Overlapping pair projectors on a triangular prism

Each site has d states, and Pᵢⱼ projects two sites on the pair state (i,j) = Σₖ|kk⟩/√d. Enclose the lowest eigenvalue E₀ of
  (a) H = −4P₁₂ − 4P₁₃ − 3P₁₄ − 4P₂₃ − 3P₂₅ − 3P₃₆ − 4P₄₅ − 4P₄₆ − 4P₅₆, with d = 3
  (b) H = −P₁₂ − P₁₃ − 2P₁₄ − P₂₃ − 2P₂₅ − 2P₃₆ − P₄₅ − P₄₆ − P₅₆, with d = 4
  (c) H = −P₁₂ − P₁₃ − P₁₄ − P₂₃ − P₂₅ − P₃₆ − P₄₅ − P₄₆ − P₅₆, with d = 5

Bounds, including intermediate ones, are rounded outwards (lower ones down, upper ones up). Percentages come from the rounded numbers as printed.

(a) Giving each term its own lowest eigenvalue, E₀ ≥ −33. Two projectors that share a site obey PP′P = P/d², so their ranges overlap by 1/d. Divide each bond's coupling into weights w for its two ends. Around one site, Σ wP is then at most the top eigenvalue of the Gram matrix with diagonal w and other entries √(ww′)/d. That matrix is diagonal plus rank one, so a number λ, no less than any w, is at least that eigenvalue if Σ w/(dλ − (d − 1)w) ≤ 1. Split −H into the left sides of
  2P₁₂ + 2P₁₃ + (3/2)P₁₄ ≤ 3.09, as 2/5.27 + 2/5.27 + 1.5/6.27 ≤ 0.9983
  2P₁₂ + 2P₂₃ + (3/2)P₂₅ ≤ 3.09, as 2/5.27 + 2/5.27 + 1.5/6.27 ≤ 0.9983
  2P₁₃ + 2P₂₃ + (3/2)P₃₆ ≤ 3.09, as 2/5.27 + 2/5.27 + 1.5/6.27 ≤ 0.9983
  (3/2)P₁₄ + 2P₄₅ + 2P₄₆ ≤ 3.09, as 1.5/6.27 + 2/5.27 + 2/5.27 ≤ 0.9983
  (3/2)P₂₅ + 2P₄₅ + 2P₅₆ ≤ 3.09, as 1.5/6.27 + 2/5.27 + 2/5.27 ≤ 0.9983
  (3/2)P₃₆ + 2P₄₆ + 2P₅₆ ≤ 3.09, as 1.5/6.27 + 2/5.27 + 2/5.27 ≤ 0.9983
So E₀ ≥ −18.54.

For an upper bound, take a + b + c with a = (1,2)(3,6)(4,5), b = (1,3)(2,5)(4,6), c = (1,4)(2,3)(5,6). Two such products, drawn together, form loops, and overlap by d^(loops − pairs). Pᵢⱼ multiplies that by 1 if i and j are an odd number of steps apart on a loop, by 1/d if an even number, and by 1/d² if on different loops. So
  ⟨a|H|a⟩ = −(11 + 22/9) = −121/9
  ⟨a|b⟩ = 1/9, ⟨a|H|b⟩ = −(1/9)(25 + 8/3) = −83/27
  ⟨a|c⟩ = 1/9, ⟨a|H|c⟩ = −(1/9)(25 + 8/3) = −83/27
  ⟨b|H|b⟩ = −(11 + 22/9) = −121/9
  ⟨b|c⟩ = 1/9, ⟨b|H|c⟩ = −(1/9)(25 + 8/3) = −83/27
  ⟨c|H|c⟩ = −(11 + 22/9) = −121/9
and ⟨H⟩ = [−121/9 + 2·(−83/27) + 2·(−83/27) − 121/9 + 2·(−83/27) − 121/9]/[1 + 2·(1/9) + 2·(1/9) + 1 + 2·(1/9) + 1] = −529/33 ≤ −16.0303.

Hence −18.54 ≤ E₀ ≤ −16.0303, a gap of 20% of the trial energy's depth below the spectrum's mean (at −11/3). Numerically (uncertified) E₀ ≈ −17.2376, so the lower bound has 52% of the slack.

(b) Term by term, E₀ ≥ −12. Split −H into the left sides of
  (1/2)P₁₂ + (1/2)P₁₃ + P₁₄ ≤ 1.13, as 0.5/3.02 + 0.5/3.02 + 1/1.52 ≤ 0.9891
  (1/2)P₁₂ + (1/2)P₂₃ + P₂₅ ≤ 1.13, as 0.5/3.02 + 0.5/3.02 + 1/1.52 ≤ 0.9891
  (1/2)P₁₃ + (1/2)P₂₃ + P₃₆ ≤ 1.13, as 0.5/3.02 + 0.5/3.02 + 1/1.52 ≤ 0.9891
  P₁₄ + (1/2)P₄₅ + (1/2)P₄₆ ≤ 1.13, as 1/1.52 + 0.5/3.02 + 0.5/3.02 ≤ 0.9891
  P₂₅ + (1/2)P₄₅ + (1/2)P₅₆ ≤ 1.13, as 1/1.52 + 0.5/3.02 + 0.5/3.02 ≤ 0.9891
  P₃₆ + (1/2)P₄₆ + (1/2)P₅₆ ≤ 1.13, as 1/1.52 + 0.5/3.02 + 0.5/3.02 ≤ 0.9891
So E₀ ≥ −6.78.

For an upper bound, take 4a + b + c with a = (1,4)(2,5)(3,6), b = (1,2)(3,6)(4,5), c = (1,3)(2,5)(4,6). So
  ⟨a|H|a⟩ = −(6 + 6/16) = −51/8
  ⟨a|b⟩ = 1/4, ⟨a|H|b⟩ = −(1/4)(8 + 4/16) = −33/16
  ⟨a|c⟩ = 1/4, ⟨a|H|c⟩ = −(1/4)(8 + 4/16) = −33/16
  ⟨b|H|b⟩ = −(4 + 8/16) = −9/2
  ⟨b|c⟩ = 1/16, ⟨b|H|c⟩ = −(1/16)(10 + 2/4) = −21/32
  ⟨c|H|c⟩ = −(4 + 8/16) = −9/2
and ⟨H⟩ = [16·(−51/8) + 8·(−33/16) + 8·(−33/16) − 9/2 + 2·(−21/32) − 9/2]/[16 + 8·(1/4) + 8·(1/4) + 1 + 2·(1/16) + 1] = −775/118 ≤ −6.5677.

Hence −6.78 ≤ E₀ ≤ −6.5677, a gap of 3.6% of the trial energy's depth below the spectrum's mean (at −3/4). Numerically E₀ ≈ −6.6722, so the lower bound has 51% of the slack.

(c) Term by term, E₀ ≥ −9. Split −H into the left sides of
  (1/2)P₁₂ + (1/2)P₁₃ + (1/2)P₁₄ ≤ 0.7, as 0.5/1.5 + 0.5/1.5 + 0.5/1.5 = 1
  (1/2)P₁₂ + (1/2)P₂₃ + (1/2)P₂₅ ≤ 0.7, as 0.5/1.5 + 0.5/1.5 + 0.5/1.5 = 1
  (1/2)P₁₃ + (1/2)P₂₃ + (1/2)P₃₆ ≤ 0.7, as 0.5/1.5 + 0.5/1.5 + 0.5/1.5 = 1
  (1/2)P₁₄ + (1/2)P₄₅ + (1/2)P₄₆ ≤ 0.7, as 0.5/1.5 + 0.5/1.5 + 0.5/1.5 = 1
  (1/2)P₂₅ + (1/2)P₄₅ + (1/2)P₅₆ ≤ 0.7, as 0.5/1.5 + 0.5/1.5 + 0.5/1.5 = 1
  (1/2)P₃₆ + (1/2)P₄₆ + (1/2)P₅₆ ≤ 0.7, as 0.5/1.5 + 0.5/1.5 + 0.5/1.5 = 1
So E₀ ≥ −21/5 = −4.2.

For an upper bound, take a + b + c with a = (1,2)(3,6)(4,5), b = (1,4)(2,5)(3,6), c = (1,3)(2,5)(4,6). So
  ⟨a|H|a⟩ = −(3 + 6/25) = −81/25
  ⟨a|b⟩ = 1/5, ⟨a|H|b⟩ = −(1/5)(5 + 4/25) = −129/125
  ⟨a|c⟩ = 1/25, ⟨a|H|c⟩ = −(1/25)(7 + 2/5) = −37/125
  ⟨b|H|b⟩ = −(3 + 6/25) = −81/25
  ⟨b|c⟩ = 1/5, ⟨b|H|c⟩ = −(1/5)(5 + 4/25) = −129/125
  ⟨c|H|c⟩ = −(3 + 6/25) = −81/25
and ⟨H⟩ = [−81/25 + 2·(−129/125) + 2·(−37/125) − 81/25 + 2·(−129/125) − 81/25]/[1 + 2·(1/5) + 2·(1/25) + 1 + 2·(1/5) + 1] = −361/97 ≤ −3.7216.

Hence −4.2 ≤ E₀ ≤ −3.7216, a gap of 14% of the trial energy's depth below the spectrum's mean (at −9/25).